Closing an energy window from both sides: one C–C σ bond and two C–N π bonds of acrylonitrile with its C2–C3 bond stretched to 3.45 Å

Acrylonitrile (C₃H₃N, SMILES C=CC#N, with its heavy atoms numbered from the left), with its C2–C3 bond stretched from 1.41 to 3.45 Å. It lies in the xy plane. Bond lengths in Å: C3–N 1.15. We keep 6 electrons in 6 localized RHF/6-31G orbitals, and freeze the other 22. Filled in the mean field: 1 = σ(C2–C3), 2 = π(C3–N), 3 = πz(C3–N). Empty: 4 = σ*(C2–C3), 5 = π*(C3–N), 6 = πz*(C3–N).

H = Σ h_pq E_pq + ½ Σ (pq|rs)(E_pq E_rs − δ_qr E_ps), where E_pq = a_p†a_q + b_p†b_q, and a and b annihilate up and down electrons. Our bounds are for this finite model, defined by these rounded integrals, with h_pq = h_qp, (pq|rs) = (qp|rs) = (rs|pq) and all others zero. All energies are in millihartree.
h11 = −2259, h22 = −2505, h33 = −2505, h44 = −1227, h55 = −2198, h66 = −2198, h12 = −2, h14 = 438, h24 = −3, h25 = −51, h36 = −51
(11|11) = 506, (11|22) = 349, (11|33) = 349, (11|44) = 299, (11|55) = 404, (11|66) = 405, (22|22) = 519, (22|33) = 477, (22|44) = 184, (22|55) = 520, (22|66) = 482, (33|33) = 519, (33|44) = 184, (33|55) = 482, (33|66) = 520, (44|44) = 525, (44|55) = 203, (44|66) = 203, (55|55) = 553, (55|66) = 509, (66|66) = 553
(12|12) = 26, (13|13) = 26, (14|14) = 95, (15|15) = 48, (16|16) = 48, (23|23) = 21, (24|24) = 4, (25|25) = 156, (26|26) = 15, (34|34) = 4, (35|35) = 15, (36|36) = 156, (45|45) = 8, (46|46) = 8, (56|56) = 22
(11|14) = −109, (11|25) = 106, (11|36) = 106, (22|12) = 1, (22|14) = −87, (22|24) = 1, (22|25) = −47, (22|36) = −41, (33|12) = 1, (33|14) = −87, (33|24) = 1, (33|25) = −41, (33|36) = −48, (44|14) = 89, (44|24) = −1, (44|25) = 35, (44|36) = 35, (55|12) = 1, (55|14) = −107, (55|24) = 1, (55|25) = −15, (55|36) = −15, (66|14) = −107, (66|24) = 1, (66|25) = −15, (66|36) = −14
(12|15) = 34, (12|24) = −9, (12|45) = −13, (13|16) = 34, (13|34) = −9, (13|46) = −13, (14|24) = −1, (14|25) = −35, (14|36) = −35, (15|24) = −12, (15|45) = −19, (16|34) = −12, (16|46) = −19, (23|26) = −3, (23|35) = −3, (23|56) = 19, (24|45) = 5, (25|36) = 125, (26|35) = 15, (34|46) = 5

We want a narrow window on the energy E of the lowest singlet. Is the lower bound or the trial state more at fault? The variational 2-RDM (two-electron reduced density matrix) lower bound, or bootstrap, is a semidefinite program. Its unknowns are the one- and two-body moments (expectation values), and it minimizes ⟨H⟩ under conditions that the true state meets. The moments that it finds, the minimizer, need not be those of any state. They can be taken real, and averaged over spin rotations and the changes of orbitals' signs that leave H unchanged. We start with the sum rules ⟨N⟩ = 6, ⟨E_pq N⟩ = 6⟨E_pq⟩ and ⟨S²⟩ = 0, and with ⟨O†O⟩ ≥ 0 for every O that removes two electrons (the P condition), adds two (Q) or moves one (G). At each step we try further conditions, going on to larger ones, up to a limit, if none gains much. We shortlist them by their results, and from that list keep the cheapest that gains at least three quarters as much as the best. We then try some larger trial states, and take the smallest that would gain more than that condition did. As if full CI were out of reach, we allow at most 148 coefficients.

For orbital 1, say, α1 = a1†a1, β1 = b1†b1, α1′ = 1 − α1, n1 = E11, m1 = 2 − n1, S1 is its spin, and s1 and d1 project on single and double occupation. A configuration lists the number of electrons in each orbital. The upper bound comes from a cheap configuration-interaction (CI) trial state, here CI in the configurations 222000, 211011, 202020 and 220002, at −8516.065. Its main configurations, with their weights rounded down, are 222000 94.5%, 211011 2.0%, 202020 1.7%, 220002 1.6%. We start from the minimizer's likeliest configuration, and add others, now and later, in order of their gains in perturbation theory. Numbers are computed in floating point unless they are called proved. Proved bounds are rounded outwards. Unproved energies and gains can be off by 1 in their last digit, as we round them so that they add up. Working uses the printed numbers, an expectation value given without working uses the unrounded moments, and a 0 may be a small number rounded.

Step 1. P, Q and G give −8562.561, which leaves a gap of 46.496. We show a few of the moments, rounded, in units of 10⁻⁴. We mostly pick ones that differ a lot from the trial state's, or that a test below depends on.
moment | meaning | trial state | minimizer
d4 | σ*(C2–C3) doubly occupied | 0 | 355
m1 | holes in σ(C2–C3) | 0 | 1324
n4 | electrons in σ*(C2–C3) | 0 | 1430
m1n4 | holes in σ(C2–C3) times electrons in σ*(C2–C3) | 0 | 2126
E41 | an electron from σ(C2–C3) to σ*(C2–C3) | 0 | 1980
E41² | a pair from σ(C2–C3) to σ*(C2–C3) | 0 | −3341
E41n4 | an electron from σ(C2–C3) to σ*(C2–C3), times electrons in σ*(C2–C3) | 0 | −584
Against the trial state, the minimizer changes the terms of H that move no electrons by +73.33. Among the others, it saves most on moving a pair from σ(C2–C3) to σ*(C2–C3) (−31.74), then an electron from σ(C2–C3) to σ*(C2–C3) (−25.83), then two electrons from π(C3–N) and πz(C3–N) to π*(C3–N) and πz*(C3–N) (−17.99).
With K = n4 + n5 + n6 electrons excited, ⟨K(K − 1)⟩/⟨K⟩ would be 1 for double excitations alone. It is 1.00 in the trial state and 1.91 in the minimizer, whose excitations come in larger bunches.

Erdahl's T1 condition is ⟨O†O + OO†⟩ ≥ 0 for any sum O of products of three annihilators. The three-body terms cancel. T2 is like T1, but for products of a creator followed by two annihilators. The negative eigenvalues of the whole T1 matrix, over spin orbitals, add up to −4107 in those units, with most weight on products of the orbitals 146 (8%), 145 (8%), 235 (7%) and 236 (7%). Those of T2 add up to −20113, led by 1†14 (3%), 2†14 (3%), 3†14 (3%) and 6†36 (2%).

To find the numbered tests, we scan thousands of simple inequalities at the minimizer, and pick a few that it breaks, favouring short ones with a large estimated gain.

(1) This tests the amplitude for moving an electron from σ(C2–C3) to σ*(C2–C3) with the T1 operators u = a1a4b4 and v = a1b1a4, writing (u,v) for ⟨u†v + vu†⟩.
(u,u) = ⟨α1α4β4 + α1′α4′β4′⟩ = ⟨α1′ − α1′α4 − α1′β4 + α4β4⟩ = 662 − 647 − 416 + 355 = −46, which is already impossible
(v,v) = ⟨α1β1α4 + α1′β1′α4′⟩ = ⟨α4 + α1′β1′ − α1′α4 − β1′α4⟩ = 715 + 435 − 647 − 416 = 87
(u,v) = ⟨b4†b1α1′ − b4†b1α4⟩ = −244 − (−292) = 48
For O = 2u − v, (O,O) = 4(−46) + 87 − 4(48) = −289, which is impossible. The trial state gives 0.

(2) X = α4 + β4 − β1′ takes integer values, so X(X − 1) ≥ 0.
⟨½X(X − 1)⟩ = ⟨β1′ − β1′α4 − β1′β4 + α4β4⟩ = 662 − 416 − 647 + 355 = −46, which is impossible. The trial state gives 0.

Braces limit O to some orbitals. Three sets in braces give the orbitals for each of O's three factors. We can ask that a few orbitals have a positive reduced density matrix, with only the electron numbers and spins that the other orbitals can complete. Its higher moments are new unknowns, shared with any other condition on those orbitals.
A condition's cost is its number of Lagrange multipliers: one for an equation or inequality, and r(r + 1)/2 for each spin block with r rows, which makes 2034 for P, Q and G. Its least eigenvalue is that of its matrix at the current minimizer, in the moments' units, with a row for each distinct product of operators. Its gain is the rise in the bound when we add it and solve again. A density matrix has a row for each allowed state. Higher moments are chosen to make the least eigenvalue as large as possible, even where kept conditions share them.
To search for good orbitals for a type of condition, we estimate the gains of many choices, solve with up to three of the most promising, and list the best. Other candidates may just take the orbitals of a numbered test. In all we solve with 12 conditions, and list 8.
condition | cost | least eigenvalue | gain
(2) alone | 1 | – | 0.450
(1) alone | 1 | – | 0.939
density matrix of {1,4} | 15 | −15 | 0.988
(1) for every choice of orbitals | 30 | – | 0.939
T1 on {1,4,5} | 37 | −93 | 1.452
T2 on {2,5,6}†{4}{1,4} | 51 | −106 | 1.224
T1 on {1,2}{1,2,5}{2,4,5} | 146 | −133 | 2.080
density matrices of {1,2,5} and {1,4,5} | 210 | −11 | 2.688
We keep T1 on {1,2}{1,2,5}{2,4,5}, and the gap falls to 44.416.

We can also lower the upper bound. The trial state has 5 coefficients, one for each spin-adapted configuration, and we try some with more.
trial state | coefficients | fall in energy
the same CI with 022200, 200022, 112110 and 121101 added | 11 | 16.939
CI with no singly occupied orbital (DOCI) | 20 | −7.561
CISD (up to two electrons moved from 222000) | 55 | 22.002
CISDT (up to three electrons moved from 222000) | 120 | 24.960
We move to the same CI with 022200, 200022, 112110 and 121101 added, at −8533.004, and the gap falls to 27.477.

Step 2.
moment | meaning | trial state | minimizer
m1 | holes in σ(C2–C3) | 256 | 1260
n4 | electrons in σ*(C2–C3) | 256 | 1380
m1n6 | holes in σ(C2–C3) times electrons in πz*(C3–N) | 37 | 864
S3·S5 | spin correlation of πz(C3–N) and π*(C3–N) | 46 | 119
E41 | an electron from σ(C2–C3) to σ*(C2–C3) | 0 | 1987
⟨K(K − 1)⟩/⟨K⟩ is 1.64, against 1.08 in the trial state.

The negative eigenvalues of T1 add up to −2922, led by 146 (12%), 235 (11%), 136 (9%) and 144 (9%). Those of T2 add up to −13524, led by 3†14 (4%), 4†36 (4%), 1†14 (4%) and 6†36 (4%).

(3) The spin of πz(C3–N) can couple to π*(C3–N) only while that holds one electron, and S3·S5 is −¾ in a singlet and ¼ in a triplet. So S3·S5 ≤ ¼ s5.
⟨¼ s5 − S3·S5⟩ = ¼(307) − 119 ≈ −42, which is impossible. The trial state gives 15.6.

(4) This tests the amplitude for moving two electrons from πz(C3–N) and σ*(C2–C3) to σ(C2–C3) and πz*(C3–N) with the T1 operators u = b1a3a6, v = a1a3b6 and w = a3b3a4.
(u,u) = ⟨β1α3α6 + β1′α3′α6′⟩ = ⟨α6 + β1′α3′ − β1′α6 − α3′α6⟩ = 437 + 190 − 243 − 402 = −18, which is already impossible
(v,v) = ⟨α1α3β6 + α1′α3′β6′⟩ = ⟨β6 + α1′α3′ − α1′β6 − α3′β6⟩ = 437 + 154 − 243 − 287 = 61
(w,w) = ⟨α3β3α4 + α3′β3′α4′⟩ = ⟨α4 + α3′β3′ − α3′α4 − β3′α4⟩ = 690 + 285 − 171 − 145 = 659
(u,v) = ⟨−a1†b6†b1a6⟩ = 55
(u,w) = ⟨−a6†b1†b3a4⟩ = −167
(v,w) = ⟨a1†b6†b3a4⟩ = −20
For O = 4u − v + w, (O,O) = 16(−18) + 61 + 659 − 8(55) + 8(−167) − 2(−20) = −1304, which is impossible. The trial state gives 235.

Doublet or quartet limits O to that spin.
We solve with 13 conditions, and list 7.
condition | cost | least eigenvalue | gain
density matrix of {3,5} | 15 | −21 | 0.162
T1 on {3}{1,3}{4,6} | 24 | −88 | 1.311
(3) for every choice of orbitals | 30 | – | 0.252
T1 on {1,4}{1,3,4}{3,4,6} | 146 | −113 | 4.038
density matrices of {1,2,5} and {1,4,5} | 210 | −6.3 | 2.001
T1 on {1,3,4,6} | 220 | −143 | 5.034
quartet T2 on {1,3,4,6} | 300 | −117 | 3.248
We keep T1 on {1,4}{1,3,4}{3,4,6}, and the gap falls to 23.439.

trial state | coefficients | fall in energy
the same CI with 122100, 022002, 022020 and 011211 added | 16 | 7.951
CI with a fixed number of electrons in each group of orbitals (2 in {1,4}, 2 in {2,5}, 2 in {3,6}) | 37 | 13.178
CI with at most two singly occupied orbitals | 110 | −19.123
CISDT (up to three electrons moved from 222000) | 120 | 8.021
We move to the same CI with 122100, 022002, 022020 and 011211 added, at −8540.955, and the gap falls to 15.488.

Step 3. The unit is now 10⁻³.
moment | meaning | trial state | minimizer
m1 | holes in σ(C2–C3) | 64 | 127
n4 | electrons in σ*(C2–C3) | 60 | 122
m1n4 | holes in σ(C2–C3) times electrons in σ*(C2–C3) | 97 | 188
E41 | an electron from σ(C2–C3) to σ*(C2–C3) | 134 | 206
E51² | a pair from σ(C2–C3) to π*(C3–N) | −58 | −121
Against the trial state, the minimizer changes the terms of H that move no electrons by +37.39. Among the others, it saves most on moving an electron from σ(C2–C3) to σ*(C2–C3) (−13.44), then two electrons from π(C3–N) and πz(C3–N) to π*(C3–N) and πz*(C3–N) (−9.24), then a pair from σ(C2–C3) to σ*(C2–C3) (−6.35).
⟨K(K − 1)⟩/⟨K⟩ is 1.31, against 1.02 in the trial state.

The negative eigenvalues of T1 add up to −131, led by 235 (7%), 144 (7%), 114 (7%) and 136 (6%). Those of T2 add up to −599, led by 3†14 (4%), 4†36 (3%), 1†14 (3%) and 5†25 (3%).

(5) This tests the amplitude for moving a pair from σ(C2–C3) to π*(C3–N) with the T1 operators u = a1b1a4, v = a4a5b5 and w = a4a6b6.
(u,u) = ⟨α1β1α4 + α1′β1′α4′⟩ = ⟨α4 + α1′β1′ − α1′α4 − β1′α4⟩ = 4
(v,v) = ⟨α4α5β5 + α4′α5′β5′⟩ = ⟨1 − α4 − α5 − β5 + α4α5 + α4β5 + α5β5⟩ = 896
(w,w) = ⟨α4α6β6 + α4′α6′β6′⟩ = ⟨1 − α4 − α6 − β6 + α4α6 + α4β6 + α6β6⟩ = 899
(u,v) = ⟨a5†b5†b1a1⟩ = −61
(u,w) = ⟨a6†b6†b1a1⟩ = −57
(v,w) = ⟨a6†b6†b5a5⟩ = 13
For O = 17u + v + w, (O,O) = 289(4) + 896 + 899 + 34(−61) + 34(−57) + 2(13) = −1035, which is impossible. The trial state gives 418.

T2′ extends T2 by letting each of its two squares add its own single annihilators, on any of the same orbitals, to O.
We solve with 22 conditions, and list 9. From a long list like this one we also drop some at random, but never the best of all.
condition | cost | least eigenvalue | gain
T1 on {1,4,5,6} | 220 | −4.7 | 1.088
T1 on {1,3,4,6} | 220 | −5.1 | 0.996
T2 on {1,3,6}†{1,4}{4,6} | 276 | −3.0 | 0.233
quartet T2 on {1,3,4,6} | 300 | −3.9 | 0.434
density matrix of {1,4,5,6} | 860 | −0.22 | 2.063
T1 on {1,3,4,5,6} | 875 | −5.3 | 1.819
T1 on {1,4}{1,2,3,5,6}{2,3,4,5,6} | 1411 | −6.3 | 3.078
quartet T2 on {1,2,3,4}†{1,3,4,5,6}{2,3,4,5,6} | 1830 | −5.0 | 1.823
T2′ on {1,2,4,5}†{1,2,4}{1,4,5} | 2380 | −6.4 | 0.691
We keep T1 on {1,4}{1,2,3,5,6}{2,3,4,5,6}, and the gap falls to 12.410.

trial state | coefficients | fall in energy
the same CI with 111111 and 002220 added | 22 | 1.689
the same CI with 111111, 002220, 020202 and 101121 added | 25 | 2.907
CI with a fixed number of electrons in each group of orbitals (2 in {1,4}, 2 in {2,5}, 2 in {3,6}) | 37 | 5.227
CISDT (up to three electrons moved from 222000) | 120 | 0.070
We move to CI with a fixed number of electrons in each group of orbitals (2 in {1,4}, 2 in {2,5}, 2 in {3,6}), at −8546.182, and the gap falls to 7.183.

Step 4. The unit is now 10⁻⁴.
moment | meaning | trial state | minimizer
n5 | electrons in π*(C3–N) | 740 | 839
n6 | electrons in πz*(C3–N) | 741 | 835
m3n6 | holes in πz(C3–N) times electrons in πz*(C3–N) | 1166 | 1308
E31² | a pair from σ(C2–C3) to πz(C3–N) | 0 | 141
E52E63 | electrons from π(C3–N) to π*(C3–N) and from πz(C3–N) to πz*(C3–N) | −2766 | −3065

The negative eigenvalues of T1 add up to −324, led by 336 (16%), 366 (12%), 236 (10%) and 356 (10%). Those of T2 add up to −1951, led by 2†36 (5%), 6†36 (5%), 5†36 (4%) and 3†25 (3%).

(6) This tests the amplitude for moving two electrons from π(C3–N) and π*(C3–N) to πz(C3–N) and πz*(C3–N) with the T1 operators u = a3b3a6, v = a2a3b5 and w = a1b1a6.
(u,u) = ⟨α3β3α6 + α3′β3′α6′⟩ = ⟨α6 + α3′β3′ − α3′α6 − β3′α6⟩ = 417 + 233 − 379 − 275 = −4, which is already impossible
(v,v) = ⟨α2α3β5 + α2′α3′β5′⟩ = ⟨β5 + α2′α3′ − α2′β5 − α3′β5⟩ = 420 + 60 − 266 − 108 = 106
(w,w) = ⟨α1β1α6 + α1′β1′α6′⟩ = ⟨α6 + α1′β1′ − α1′α6 − β1′α6⟩ = 417 + 313 − 67 − 79 = 584
(u,v) = ⟨a6†b3†b5a2⟩ = −39
(u,w) = ⟨a3†b3†b1a1⟩ = 71
(v,w) = 0
For O = 9u + 3v − w, (O,O) = 81(−4) + 9(106) + 584 + 54(−39) − 18(71) − 6(0) = −2170, which is impossible. The trial state gives 1320. Mixing in 2170/3490 ≈ 62% of the trial state would repair it, so alone it can close at most that much of the gap.

We solve with 16 conditions, and list 9.
condition | cost | least eigenvalue | gain
(6) alone | 1 | – | 0.036
(6) with any coefficients | 6 | −23 | 0.036
density matrix of {2,3,5,6} | 860 | −1.4 | 0.721
density matrix of {1,4,5,6} | 860 | −0.53 | 0.375
quartet T2 on {1,2,3,5,6} | 1275 | −17 | 0.133
density matrices of {1,3,4,6} and {2,3,5,6} | 1720 | −1.4 | 1.002
quartet T2 on {1,2,3,4,5,6}†{1,3,5,6}{2,3,5,6} | 1830 | −27 | 0.391
all of T1 | 2695 | −44 | 0.553
quartet T2 | 4095 | −32 | 0.669
We keep the density matrices of {1,3,4,6} and {2,3,5,6}, and the gap falls to 6.181.

trial state | coefficients | fall in energy
the same CI with 022020, 022002 and 220020 added | 40 | 2.205
the same CI with 022020, 022002, 220020, 202002, 021021, 012012, 002022 and 020022 added | 45 | 2.683
multireference CISD (up to two electrons moved from 222000 or 122100) | 92 | −5.458
multireference CISD (up to two electrons moved from 222000, 122100 or 022200) | 102 | −2.139
We move to the same CI with 022020, 022002 and 220020 added, at −8548.387, and the gap falls to 3.976.

Step 5.
moment | meaning | trial state | minimizer
S1·S5 | spin correlation of σ(C2–C3) and π*(C3–N) | 3 | 24
S2·S4 | spin correlation of π(C3–N) and σ*(C2–C3) | 3 | 21
S4·S5 | spin correlation of σ*(C2–C3) and π*(C3–N) | −63 | −85
E52² | a pair from π(C3–N) to π*(C3–N) | −2765 | −2848
E52E63 | electrons from π(C3–N) to π*(C3–N) and from πz(C3–N) to πz*(C3–N) | −2779 | −3013
Against the trial state, the minimizer changes the terms of H that move no electrons by +6.04. Among the others, it saves most on moving two electrons from π(C3–N) and πz(C3–N) to π*(C3–N) and πz*(C3–N) (−5.53).

The negative eigenvalues of T1 add up to −113, led by 255 (10%), 145 (8%), 256 (8%) and 146 (7%). Those of T2 add up to −986, led by 5†25 (6%), 6†36 (4%), 2†25 (3%) and 1†15 (3%).

condition | cost | least eigenvalue | gain
density matrices of {1,2,3}, {1,2,4}, {1,2,5} and {1,2,6} | 420 | 0 | 0.004
density matrix of {2,3,5,6} | 860 | 0 | 0.000
all of T1 | 2695 | −14 | 0.178
quartet T2 on {2,3,4,5,6}†{1,3,4,5,6}{2,3,4,5,6} | 2850 | −7.5 | 0.320
quartet T2 | 4095 | −17 | 0.353
The last addition has cut the gain of the density matrix of {2,3,5,6} from 0.721 to 0.000. We keep quartet T2 on {2,3,4,5,6}†{1,3,4,5,6}{2,3,4,5,6}, and the gap falls to 3.656.

trial state | coefficients | fall in energy
the same CI with 202002, 012012 and 021021 added | 43 | 0.400
the same CI with 202002, 012012, 021021, 020022, 002022, 120120, 020220 and 102102 added | 48 | 0.521
We move to the same CI with 202002, 012012 and 021021 added, at −8548.787, and the gap falls to 3.256.

We stop here, as the conditions' gains have become small next to their total so far.

These five additions cost 6273. Leaving out each addition in turn would lose 0.040, 0.000, 0.363, 0.792 and 0.320. So T1 on {1,4}{1,3,4}{3,4,6} could now be dropped. For comparison, with the last trial state, P, Q and G would leave 4.025 with all of T1 at a cost of 2695, or 1.164 with all of T2′ at a cost of 30201.

For the conditions that we kept, the Lagrange multipliers write H as a constant plus terms with nonnegative expectation values (a sum-of-squares certificate, too long to print). Rounding them and the trial state, checking in exact arithmetic and rounding the result outwards proves −8552.043 ≤ E ≤ −8548.786.
Evaluating the certificate in the trial state shows where the remaining gap is, rounded so as to add up: 0.280 in P, 0.200 in Q, 1.324 in G, 0.101 in T1 on {1,2}{1,2,5}{2,4,5}, 0.226 in T1 on {1,4}{1,2,3,5,6}{2,3,4,5,6}, 0.889 in the density matrices of {1,3,4,6} and {2,3,5,6} and 0.236 in quartet T2 on {2,3,4,5,6}†{1,3,4,5,6}{2,3,4,5,6}. The other condition has under 0.001. Full CI, which is affordable here, gives −8548.931, so 0.144 of the gap is the trial state's own error.